From density inequalities to an energy bound: Ru⁵⁺

Ru⁵⁺ (yttrium-like ruthenium) has 39 electrons and a fixed nucleus, with H = Σᵢ(−½∇ᵢ² − 44/rᵢ) + W (continuum, nonrelativistic, atomic units), where W sums 1/rᵢⱼ over 741 pairs. A state with density ρ has kinetic energy T ≥ K∫ρ^(5/3) with K = 2.235 (Lieb–Thirring, with Frank, Hundertmark, Jex and Nam's constant), and ⟨W⟩ ≥ D(ρ) − C∫ρ^(4/3) with C = 1.68 (Lieb–Oxford), where D is the Hartree energy. Use them to bound Ru⁵⁺'s lowest energy E.

Bounds are rounded outwards (lower ones down, upper ones up). Gaps and percentages come from the printed numbers.

The Hartree–Fock determinant [Kr] 4d³ ⁴F gives E ≤ −4435. It has T = 4436 against K∫ρ^(5/3) = 3263, and a repulsion 127 below its Hartree energy against the allowance C∫ρ^(4/3) = 274 (ρ spherically averaged). So Lieb–Thirring gives away 1173, or 26% of T, and Lieb–Oxford 147.

Without W, Lieb–Thirring gives E ≥ −1.471 × 44² × 39^(1/3) ≥ −9658, where the exact shells give −44²(2/2 + 8/8 + 18/18 + 11/32) ≥ −6474. To keep W, use D(ρ) ≥ ∫Vρ − D(σ), which drops D(ρ − σ) ≥ 0. Here σ is a sum of Gaussians of charges q and radii a, with the potential V = Σq erf(r/a)/r. Then E ≥ 39μ − D(σ) + ∫min[Kρ^(5/3) − Cρ^(4/3) − (44/r − V + μ)ρ], minimized over ρ at each point. With (q, a) = (0.84, 0.011), (4.8, 0.053), (13.7, 0.17), (19.4, 0.5) and μ = −4.3, E ≥ −7108. That is still 634 below the bare shells.

Instead, apply Lieb–Thirring only to a share ε of T, just to tame the concave term, and keep the rest exact. As f(ρ) = εKρ^(5/3) − Cρ^(4/3) ≥ −C²ρ/(4εK), that costs about εT + 39C²/(4εK) = 4436ε + 12.3/ε, which suggests ε ≈ 0.053. The full bound is best at ε = 0.051, which leaves 39 electrons in h = −0.4745∇² − 44/r + V − C²/(0.204K), a shift of about 6.19. Then (q, a) = (1.3, 0.02), (6.3, 0.087), (17.8, 0.29), (13.5, 0.92) gives D(σ) ≤ 1748.35 (the unrounded sum of self-energies near 33.7, 182, 436, 79.0 and cross terms near 104, 89.8, 21.5, 418, 104, 281) and, per electron, the lower bounds 1s² −820.25, 2s² −120.92, 2p⁶ −111.94, 3s² −27.40, 3p⁶ −24.00, 3d¹⁰ −17.80, 4s² −10.76, 4p⁶ −9.75, 4d³ −8.20, so E ≥ −3035.40 − 1748.35 ≥ −4784.

A better line under f is a tangent to its convex envelope g, taken at the local value of σ: f(ρ) ≥ g(σ) + g′(σ)(ρ − σ). For ε = 0.073, g = f above ρ = (C/(2εK))³ = 136, where the determinant has about 9.3 electrons. Now h = −0.4635∇² − 44/r + V + g′(σ), with (q, a) = (0.17, 0.01), (1.3, 0.024), (6.3, 0.09), (17.9, 0.29), (13.3, 0.91). The tables give its terms at a few radii (adding V's parts as rounded), and then its filled levels beside the unscreened ones.

r | σ | V | g′(σ)
0.02 | 10600 | 8 + 49 + 78 + 70 + 16 = 221 | 82.0
0.05 | 1490 | 3 + 26 + 72 + 69 + 16 = 186 | 9.89
0.1 | 572 | 2 + 13 + 56 + 67 + 16 = 154 | 0.143
0.2 | 96.1 | 0.8 + 6.5 + 31.4 + 60.0 + 16.2 = 114.9 | −4.32
0.5 | 9.09 | 0.3 + 2.6 + 12.6 + 35.3 + 15.0 = 65.8 | −4.32
1 | 0.948 | 0.2 + 1.3 + 6.3 + 17.9 + 11.7 = 37.4 | −4.32
2 | 0.0253 | 0.09 + 0.65 + 3.15 + 8.95 + 6.64 = 19.48 | −4.32

subshell | electrons | −44²/(1.854n²) | determinant's orbital energy | level ≥
1s | 2 | −1044 | −798 | −773.84
2s | 2 | −261 | −118 | −115.71
2p | 6 | −261 | −109 | −108.24
3s | 2 | −116 | −24.1 | −25.01
3p | 6 | −116 | −20.5 | −21.95
3d | 10 | −116 | −14.0 | −16.19
4s | 2 | −65.3 | −5.76 | −8.78
4p | 6 | −65.3 | −4.54 | −7.84
4d | 3 | −65.3 | −2.85 | −6.34

With D(σ) ≤ 1775.69 (the unrounded sum of self-energies near 1.15, 28.1, 176, 441, 77.5 and cross terms near 9.59, 13.3, 11.8, 2.80, 99.2, 90.2, 21.4, 419, 103, 281) and ∫[σg′(σ) − g(σ)] ≤ 90.41, E ≥ −2855.78 − 1775.69 − 90.41 ≥ −4722. Other shares, with σ refitted, give:

ε | constant shift: E ≥ | tangent: E ≥ | gain
0.02 | −5015 | −5012 | 3
0.04 | −4798 | −4774 | 24
0.1 | −4913 | −4735 | 178
0.3 | −6199 | −4991 | 1208

Evaluating each step in the determinant splits the gap (uncertified):

step | constant, ε = 0.051 | tangent, ε = 0.073
Lieb–Oxford | 147 | 147
Lieb–Thirring on εT | 60 | 86
replacing f by a line | 134 | 49
D(ρ − σ) | 1 | 1
the rest (orbital relaxation, mesh and rounding) | 7 | 4

The pointwise, constant and tangent bounds miss the determinant by 60%, 7.9% and 6.5% of its energy. In the last, Lieb–Oxford causes 51% of the gap. The bound −4722 closes 86% of the bare shells' gap. Onsager's smearing, which needs no share of T, gives the best bound, E ≥ −4555. The pointwise, constant and tangent bounds took 0.3, 0.5 and 3 seconds, but the constant one started from the σ of Onsager's bound, which took 3.